Ranking 4 shapes of H₆⁵⁺

Shape I: Sites 1–6 are fixed at (0,1,3), (1,0,2), (2,1,1), (3,2,2), (4,3,1) and (5,2,0), in units of 1.8/√3.
Shape II: Sites 1–6 are fixed at (0,1,3), (1,0,2), (2,1,1), (3,0,0), (3,2,2) and (4,3,1), in units of 1.8/√3.
Shape III: Sites 1–6 are fixed at (0,1,2), (1,2,1), (2,1,0), (3,0,1), (4,1,2) and (5,2,1), in units of 1.8/√3.
Shape IV: Sites 1–6 are fixed at (0,2,1), (1,1,0), (1,3,2), (2,0,1), (3,1,2) and (4,2,1), in units of 1.8/√3.
Each site holds a proton. An electron in ℝ³ has H = −½Δ − Σ Zᵢ/rᵢ in atomic units, Zᵢ being the 6 charges and rᵢ its distances to them. How do I, II, III and IV rank by the ground energy E, and by E + U with the nuclear repulsion U?

Bounds are rounded outwards (lower ones down, upper ones up). Differences and the percentage come from the printed bounds.

First, each one's point group, its repulsion, and the upper bound from an atomic orbital exp(−Zᵢrᵢ) on the best site:
I (Ci): U = 5/1.8 + 4/√8.64 + 2/√11.88 + 1/√20.52 + 2/√25.92 + 1/√37.8 is in [5.49510, 5.49511]. Site 3 feels the potential 2/1.8 + 2/2.94 + 1/3.45 ≈ 2.08, and gives E ≤ −2.48.
II (C₁): U = 5/1.8 + 5/√8.64 + 2/√11.88 + 2/√20.52 + 1/√25.92 is in [5.69700, 5.69701]. Site 3 feels the potential 3/1.8 + 2/2.94 ≈ 2.35, and gives E ≤ −2.71.
III (C₂): U = 5/1.8 + 4/√8.64 + 3/√11.88 + 2/√17.28 + 1/5.4 is in [5.67530, 5.67531]. Site 3 is as in I.
IV (C₁): U = 5/1.8 + 5/√8.64 + 4/√11.88 + 1/√17.28 is in [5.87989, 5.87990]. Site 2 feels the potential 2/1.8 + 2/2.94 + 1/3.45 ≈ 2.08, and gives E ≤ −2.48.

By Lieb's monotonicity theorem, E can't fall if none of the 15 distances shrinks.
E(III) ≤ E(I): going from one to the other stretches R₁₅ from 4.16 to 5.09, R₁₆ from 5.4 to 6.15, R₂₅ from 3.45 to 4.53 and R₂₆ from 4.16 to 5.09.
E(IV) ≤ E(III): sending IV's sites 1–6 to III's 2, 3, 1, 4, 5, 6 stretches R₃₅ from 2.94 to 4.16 and R₃₆ from 3.45 to 5.4.

Write E = −k²/2. Relative to −½Δ + k²/2, each k/rᵢ has the eigenvalue 1/n on the nth shell of Sturmians (hydrogen orbitals with exponent k) about its site. Raising these to 1/(N+1) past shell N can only strengthen the attraction, and dropping them only weaken it, so finite matrices enclose E (Birman–Schwinger). The table has these enclosures, and how many of the 6 pairs they order.
N | I | II | III | IV | by E | by E+U | time
2 | [−3.76, −1.67] | [−3.78, −1.76] | [−3.77, −1.73] | [−3.77, −1.78] | 0 | 0 | 0.1 s
4 | [−2.86, −2.40] | [−2.97, −2.60] | [−2.90, −2.52] | [−2.94, −2.65] | 0 | 0 | 0.1 s
6 | [−2.766, −2.681] | [−2.904, −2.846] | [−2.831, −2.770] | [−2.885, −2.837] | 5 | 4 | 0.4 s
8 | [−2.751, −2.723] | [−2.894, −2.872] | [−2.820, −2.798] | [−2.876, −2.856] | 5 | 6 | 2.1 s

N = 8 leaves open II/IV in E. The ground state is invariant under its point group, and the same shells give a floor ρ under the second invariant level. So an invariant Gaussian trial function with variance σ² has Temple's E ≥ ⟨H⟩ − σ²/(ρ − ⟨H⟩).
II: 678 functions (29 s) give E ≤ ⟨H⟩ ≤ −2.885693 and σ² ≤ 4.79×10⁻⁵; with ρ = −2.43, E(II) ≥ −2.885693 − 4.79×10⁻⁵/0.455693 ≥ −2.88580.
IV: 678 functions (29 s) give E ≤ ⟨H⟩ ≤ −2.868233 and σ² ≤ 5.26×10⁻⁵; with ρ = −2.52, E(IV) ≥ −2.868233 − 5.26×10⁻⁵/0.348233 ≥ −2.86839.

With the best bounds above, the differences in E are IV − II in [0.01730, 0.01757], III − IV in [0.048, 0.071] and I − III in [0.047, 0.097]. So II < IV < III < I. The widest enclosure is 21% of the least difference between II and I, 0.134693. Despite a smaller U, II binds the electron better than IV. The differences in E + U are II − I in [0.039, 0.068], III − II in [0.043, 0.067] and IV − III in [0.134, 0.157]. So I < II < III < IV. II beats III although its nuclei repel more.